Bounds on the spin states of two spin-1/2 ions joined by two ligands at 80°

The cluster has six orbitals and 10 electrons, with model parameters in eV:
- ions A and B: orbital d₁ at ε = −5; U = 8
- ligands L and M: orbitals x and y at ε = −8; U = 4, J = 0.8
Each atom has Σ εᵢnᵢ + U Σ nᵢ↑nᵢ↓, plus Kanamori's (U − 5J/2)nᵢnⱼ − 2J Sᵢ·Sⱼ + J(c†ᵢ↑c†ᵢ↓cⱼ↓cⱼ↑ + h.c.) for each pair of its orbitals. The hopping −t Σσ (c†ᵢσ cⱼσ + h.c.) has t = 0.64 for A(d₁)–L(x) and A(d₁)–M(x); t = −0.64 for B(d₁)–L(x) and B(d₁)–M(x); t = 0.77 for A(d₁)–L(y), B(d₁)–L(y), A(d₁)–M(y) and B(d₁)–M(y).

E(S) is this finite model's lowest energy with total spin S, measured from −42 eV, the rounded minimum without hopping. Which spin is lowest, and how much of the Hilbert space does a proof need?

Bounds are rounded outwards (lower ones down, upper ones up, after a tiny safety margin that can shift even round values). Differences and percentages come from the printed numbers.

Write n(s) for an atom with n electrons and spin s. The atomic multiplets used below are
- A and B: 0(0) at 0; 1(1/2) at −5; 2(0) at −2
- L and M: 2(1) at −14.4; 2(0) at −12.8 and −11.2; 3(1/2) at −16; 4(0) at −16

Sort the states of spin S into classes by the multiplet on each atom, merging classes that differ by a symmetry of the bond pattern. If a state's parts have lengths xₖ, then ⟨H⟩ ≥ Σ fₖxₖ² − 2Σ τₖₗxₖxₗ, where fₖ is class k's atomic energy and τₖₗ, for l < k, is the norm of the hopping between two classes. So this comparison matrix's lowest eigenvalue bounds E(S) from below. The matrix has six classes for S = 0 and four classes for S = 1.

class | A L M B | f | τ to earlier rows, S = 0 | τ to earlier rows, S = 1 | x² at the bound, S = 0 | true weight
1 | 1(1/2) 4(0) 4(0) 1(1/2) | 0 | – | – | 0.688 | 0.752
2 | 2(0) 4(0) 3(1/2) 1(1/2) | 3 | 2.00 to 1 | 2.00 to 1 | 0.277 | 0.233
3 | 2(0) 3(1/2) 3(1/2) 2(0) | 6 | 1.54 to 2 | 1.54 to 2 | 0.013 | 0.010
4 | 2(0) 4(0) 2(1) 2(0) | 7.6 | no such state | 1.42 to 2 | – | –
5 | 2(0) 4(0) 4(0) 0(0) | 8 | 2.00 to 2 | no such state | 0.013 | 0.0006
6 | 2(0) 4(0) 2(0) 2(0) | 9.2 | 1.42 to 2 | no such state | 0.005 | 0.004
7 | 2(0) 4(0) 2(0) 2(0) | 10.8 | 1.42 to 2 | no such state | 0.004 | 0.0002

With their entries unrounded, the matrices' lowest eigenvalues are at least −1.2711 and −1.1255. Next, keep all states below a cut in f. Alone they give an upper bound. Keeping their coupling to the rest, whose own block is replaced by floors from its comparison matrix, gives a lower bound. For S = 0 the cuts keep 1, 9 and 19 of 21 states. The last row is a verified diagonalization, and the others took 0.06 s in all.

method | E(0) | E(1)
classes by charge alone | ≥ −1.2354 | ≥ −1.1255
classes by multiplet | ≥ −1.2711 | ≥ −1.1255
cut at 1 eV | [−1.272, 0.001] | [−1.126, 0.001]
cut at 6 eV | [−1.114, −1.001] | [−1.110, −1.001]
cut at 10 eV | [−1.1139, −1.1118] | [−1.1100, −1.1099]
all states | [−1.11389, −1.11388] | [−1.10995, −1.10994]

For S = 0 the multiplet bound misses the last row's upper end by 0.15722 eV, or 14% of |E(0)|, which measures the gain from hopping. Making the true state's couplings between classes all negative changes nothing, so the slack comes from its parts not attaining the norms and floors. Finer classes needn't help: for S = 0, splitting the charge classes by multiplet lowers the bound. The ground state is a singlet, and the triplet is 3.93 to 3.95 meV higher. Given its upper bound, the rows down to the cut at 6 eV already exclude the other spin shown.

With every hopping scaled, the bound by multiplet and a numerical eigenvector give these brackets.

factor | E(0) | E(1) | width/|E(0)|
0.25 | [−0.0835, −0.0822] | [−0.08240, −0.08226] | 1.6%
0.5 | [−0.332, −0.315] | [−0.3173, −0.3155] | 5.4%
1.5 | [−2.625, −2.178] | [−2.205, −2.161] | 21%
2 | [−4.199, −3.389] | [−3.422, −3.345] | 24%